Sturmian bounds for LiHeH₂⁶⁺ as a square

Nuclei 1–4, of charges 3, 1, 1, 2, are fixed in order around a square of side 1.2 about the origin of the xy plane, with 1 on the x axis. An electron in ℝ³, at distances r₁, …, r₄ from them, has H = −½Δ − 3/r₁ − 1/r₂ − 1/r₃ − 2/r₄ in atomic units. We enclose its ground energy E.

Bounds are rounded outwards (lower ones down, upper ones up), and the ratios Mv/v up for E's lower bound and down for its upper one. Gaps and percentages of −E come from the printed bounds.

The point group is Cs, and no two sites are equivalent. The table gives the distances Rᵢⱼ, the potential of the other charges Zⱼ, and ⟨H⟩ (rounded up) in each nucleus's own 1s orbital. Distances, overlaps and matrices are shown rounded, but used unrounded.
site | to 1 | to 2 | to 3 | to 4 | Σ Zⱼ/Rᵢⱼ | 1s energy
1 | 0 | 1.2 | 1.70 | 1.2 | 3.09 | −7.58
2 | 1.2 | 0 | 1.2 | 1.70 | 4.51 | −4.23
3 | 1.70 | 1.2 | 0 | 1.2 | 4.27 | −4.10
4 | 1.2 | 1.70 | 1.2 | 0 | 3.92 | −5.82
Site 1 gives E ≤ −7.58, and merging all 7 units of charge gives E ≥ −24.5.

In the inner product of −½Δ + k²/2, k/rᵢ = Σₙ Pᵢₙ/n, where Pᵢₙ projects on the n² Sturmians of shell n about site i (hydrogen orbitals, all with exponent k). So H ≥ −k²/2 exactly when K = Σ ZᵢPᵢₙ/n is at most k (Birman–Schwinger). Past shell N, replacing 1/n by 1/(N+1) raises K and gives a lower bound on E, while replacing it by 0 gives an upper bound. As Σₙ Pᵢₙ = 1, either leaves a finite matrix.

For N = 1, K ≤ 3.5 + ½Σ ZᵢPᵢ₁, and that sum's nonzero eigenvalues are those of Mᵢⱼ = S(Rᵢⱼ)Zⱼ, with the overlap S(R) = (1+kR)e^(−kR). For a positive v, the top one lies between the least and greatest (Mv)ᵢ/vᵢ (Collatz–Wielandt). At k = 5.1, S(1.2) = 0.016 and S(1.70) = 0.0017. Here are M and a v:
M | 1 | 2 | 3 | 4 | v | Mv/v
1 | 3 | 0.016 | 0.002 | 0.031 | 1 | 3.049
2 | 0.047 | 1 | 0.016 | 0.003 | 1 | 1.066
3 | 0.005 | 0.016 | 1 | 0.031 | 1 | 1.053
4 | 0.047 | 0.002 | 0.016 | 2 | 1 | 2.065
So K ≤ 3.5 + 3.049/2 ≤ 5.1, and E ≥ −13.005.
For the upper bound, K ≥ Σ ZᵢPᵢ₁. At k = 3.05, S(1.2) = 0.120 and S(1.70) = 0.035. Here are M and a v:
M | 1 | 2 | 3 | 4 | v | Mv/v
1 | 3 | 0.120 | 0.035 | 0.240 | 3 | 3.079
2 | 0.360 | 1 | 0.120 | 0.070 | 0 | –
3 | 0.105 | 0.120 | 1 | 0.240 | 0 | –
4 | 0.360 | 0.035 | 0.120 | 2 | 1 | 3.079
So K reaches 3.079 ≥ 3.05, and E ≤ −4.65125.

More shells, with k tuned, give these bounds in interval arithmetic. Only functions invariant under Cs are needed, as the ground state is positive.
N | functions | tail 7/(N+1) | lower | upper | gap/(−E) | time
1 | 4 | 7/2 | −12.6 | −4.8 | 101% | 20 ms
2 | 16 | 7/3 | −9.48 | −5.68 | 49% | 10 ms
3 | 40 | 7/4 | −8.41 | −6.72 | 22% | 20 ms
4 | 80 | 7/5 | −8.06 | −7.25 | 11% | 20 ms
6 | 224 | 1 | −7.85 | −7.54 | 4.0% | 60 ms
8 | 480 | 7/9 | −7.79 | −7.63 | 2.1% | 0.2 s
12 | 1456 | 7/13 | −7.744 | −7.690 | 0.70% | 2.5 s
13 | 1820 | 1/2 | −7.740 | −7.696 | 0.57% | 4.1 s
From N = 8 to 13 the gap falls like N^−2.7. The upper bound passes site 1's −7.58 by N = 8. An uncertified Ritz calculation in 226 Gaussians gives −7.723.

A cut only misprices the weight beyond it. Here, uncertified, are the N = 13 trial state's weights ⟨Pᵢₙ⟩ in percent, the Gaussians' ⟨1/rᵢ⟩ = −∂E/∂Zᵢ, and the same derivative of the N = 2 lower bound.
site | n=1 | 2 | 3 | 4 | 5 | 6 | n>6 | ⟨1/rᵢ⟩ | at N=2
1 | 86.2 | 10.5 | 2.2 | 0.6 | 0.2 | 0.1 | 0.2 | 2.81 | 4.19
2 | 1.8 | 11.3 | 30.4 | 28.1 | 8.9 | 5.5 | 14.0 | 0.859 | 1.43
3 | 0.4 | 3.5 | 14.0 | 25.6 | 20.6 | 9.4 | 26.5 | 0.645 | 1.41
4 | 6.3 | 14.7 | 28.5 | 23.2 | 8.3 | 5.5 | 13.5 | 0.984 | 1.46
So ⟨−½Δ⟩ ≈ −7.723 + 3×2.81 + 0.859 + 0.645 + 2×0.984 ≈ 4.2. Cutting only some sites from 8 shells to 2 drops the lower bound from −7.781 to −8.372 for {4} (7.7% of −E), −8.214 for {3} (5.6%), −8.057 for {2} (3.6%) and −7.800 for {1} (0.25%).

Taking one nucleus away, with the others fixed, releases its repulsion less the rise in E:
removed | N | new E | repulsion lost | net energy released
1 | 12 | [−3.536, −3.525] | [9.267, 9.268] | [5.052, 5.108]
2 | 12 | [−6.903, −6.856] | [4.511, 4.512] | [3.627, 3.719]
3 | 12 | [−7.103, −7.064] | [4.267, 4.268] | [3.591, 3.675]
4 | 12 | [−5.969, −5.926] | [7.845, 7.846] | [6.031, 6.119]
Losing nucleus 4 provably releases most among these.